Glauber dynamics of the Ising ferromagnet on the sawtooth chain

Every site of the sawtooth chain (each base site has 2 base bonds and 2 slanted bonds; each tip site has 2 slanted bonds) has a spin + or −. A configuration's weight has a factor 2 per base bond with equal spins and 5/2 per slanted bond with equal spins. At rate 1 each site is redrawn given the rest. Bound the generator's least nonzero decay rate Δ, for all large periodic systems whose length is a multiple of 6 cells.

All bounds and ranges are rounded outwards (lower limits down, upper ones up). The percentage width comes from the printed bounds.

Dobrushin's bound. A one-site difference between two coupled copies heals at rate 1. It spreads to a neighbour no faster than its influence, the total variation by which it changes that neighbour's law. So Δ ≥ 1 − Σ influence. Throughout, outside neighbours are treated as independent, even if shared or adjacent, which only adds cases. A site's law, as one neighbour (the partner) changes, with one row for each value of its odds:
other neighbours | odds +:− without the partner | P(+) if the partner is +, − | influence
base site, base bond (largest only):
base +, slanted ++ | 25:2 | 25/26, 25/29 | 75/754
base +, slanted +− | 2:1 | 4/5, 1/2 | 3/10
base +, slanted −− | 8:25 | 16/41, 4/29 | 300/1189
base −, slanted ++ | 25:8 | 25/29, 25/41 | 300/1189
base −, slanted +− | 1:2 | 1/2, 1/5 | 3/10
base site, slanted bond (largest only):
base ++, slanted + | 10:1 | 25/26, 4/5 | 21/130
base ++, slanted − | 8:5 | 4/5, 16/41 | 84/205
base +−, slanted + | 5:2 | 25/29, 1/2 | 21/58
base +−, slanted − | 2:5 | 1/2, 4/29 | 21/58
base −−, slanted + | 5:8 | 25/41, 1/5 | 84/205
tip site, slanted bond:
slanted + | 5:2 | 25/29, 1/2 | 21/58
slanted − | 2:5 | 1/2, 4/29 | 21/58
Here weighting base and tip sites 4:3 multiplies each term by the neighbour's weight over the site's, and 1 − max(2·0.3 + (3/2)·21/58, (8/3)·84/205) is about −0.14, so it fails.

Pairs. Minus the generator is a sum H of projectors hₓ = 1 − (conditional average over site x), which commute unless adjacent, so H² ≥ H + Σ{h,h′} over bonds. Also {h,h′} ≥ −c(th + h′/t) for any t > 0, with c the two sites' maximal correlation given the rest. The largest distinct values:
bond | their odds without each other | joint weights | c²
base | 25:2, 2:1 | [[100,25], [4,4]] | 300²/(125·8·104·29) = 45/1508
base | 2:1, 2:1 | [[4,1], [1,1]] | 3²/(5·2·5·2) = 9/100
base | 2:1, 8:25 | [[16,25], [4,25]] | 300²/(41·29·20·50) = 90/1189
base | 8:25, 8:25 | [[64,100], [100,625]] | 30000²/(164·725·164·725) = 0.0637
slanted | 10:1, 5:2 | [[25,4], [1,1]] | 21²/(29·2·26·5) = 0.058488
slanted | 8:5, 5:2 | [[100,16], [25,25]] | 2100²/(116·50·125·41) = 0.14836
slanted | 5:2, 5:2 | [[25,4], [4,4]] | 84²/(29·8·29·8) = 0.13109
So c ≤ 0.3 on base bonds and 0.3852 on slanted bonds. Then weighting base and tip sites 3:2 multiplies each term by the neighbour's weight over the site's, and 1 − max(2·0.3 + (4/3)·0.3852, 3·0.3852) is about −0.16, so it fails.

Clusters. A semidefinite program shares the products in H² among the bonds and the connected sets of k sites, so that each set's Σb{h,h′} + Σah is ≥ 0 for every boundary. Then Δ ≥ 1 − Σa, summed over the sets that contain a site.
k | shapes | boundary cases | Δ ≥ (each a constant) | Δ ≥ (each a depends on the neighbours) | unknowns in the latter | seconds
2 | 2 | 33 | fails (≈ −0.13) | fails (≈ −0.040) | 28 | 0.05
3 | 4 | 163 | fails (≈ −0.057) | 0.0794 | 122 | 0.7
4 | 5 | 448 | 0.0382 | 0.0914 | 230 | 8
Without the positive products of non-neighbours, k = 4 gives 0.0797.

Upper bound. Δ ≤ ⟨H²⟩/⟨H⟩ for any test function. Take Σεₓuₓ, with u = 1, −1 on +, − and ε of one sign, of size 3:2 on base and tip sites. With dₓ = hₓuₓ, the ratio is 1 + 2Σ_bonds Re(ε*ε′)⟨dd′⟩/Σ_sites |ε|²⟨d²⟩. Each average lies between its extremes over all boundary conditions of a surrounding patch:
patch | ⟨d²⟩ base | ⟨d²⟩ tip | ⟨dd′⟩ base | ⟨dd′⟩ slanted | Δ ≤
7 sites (0.03 s) | 0.434 to 0.522 | 0.59 to 0.633 | −0.0999 to −0.0891 | −0.189 to −0.157 | 0.258
10 sites (0.04 s) | 0.455 to 0.497 | 0.6 to 0.621 | −0.0968 to −0.0917 | −0.18 to −0.165 | 0.194
14 sites (0.07 s) | 0.47 to 0.481 | 0.607 to 0.613 | −0.0948 to −0.0936 | −0.174 to −0.17 | 0.150
20 sites (2 s) | 0.474 to 0.476 | 0.6098 to 0.6104 | −0.0943 to −0.0941 | −0.1724 to −0.1719 | 0.135
Per cell, the last is 1 + (−18·0.0941 − 24·0.1719)/(9·0.476 + 4·0.6104). So 0.0914 ≤ Δ ≤ 0.135, a width of 32% of the upper bound.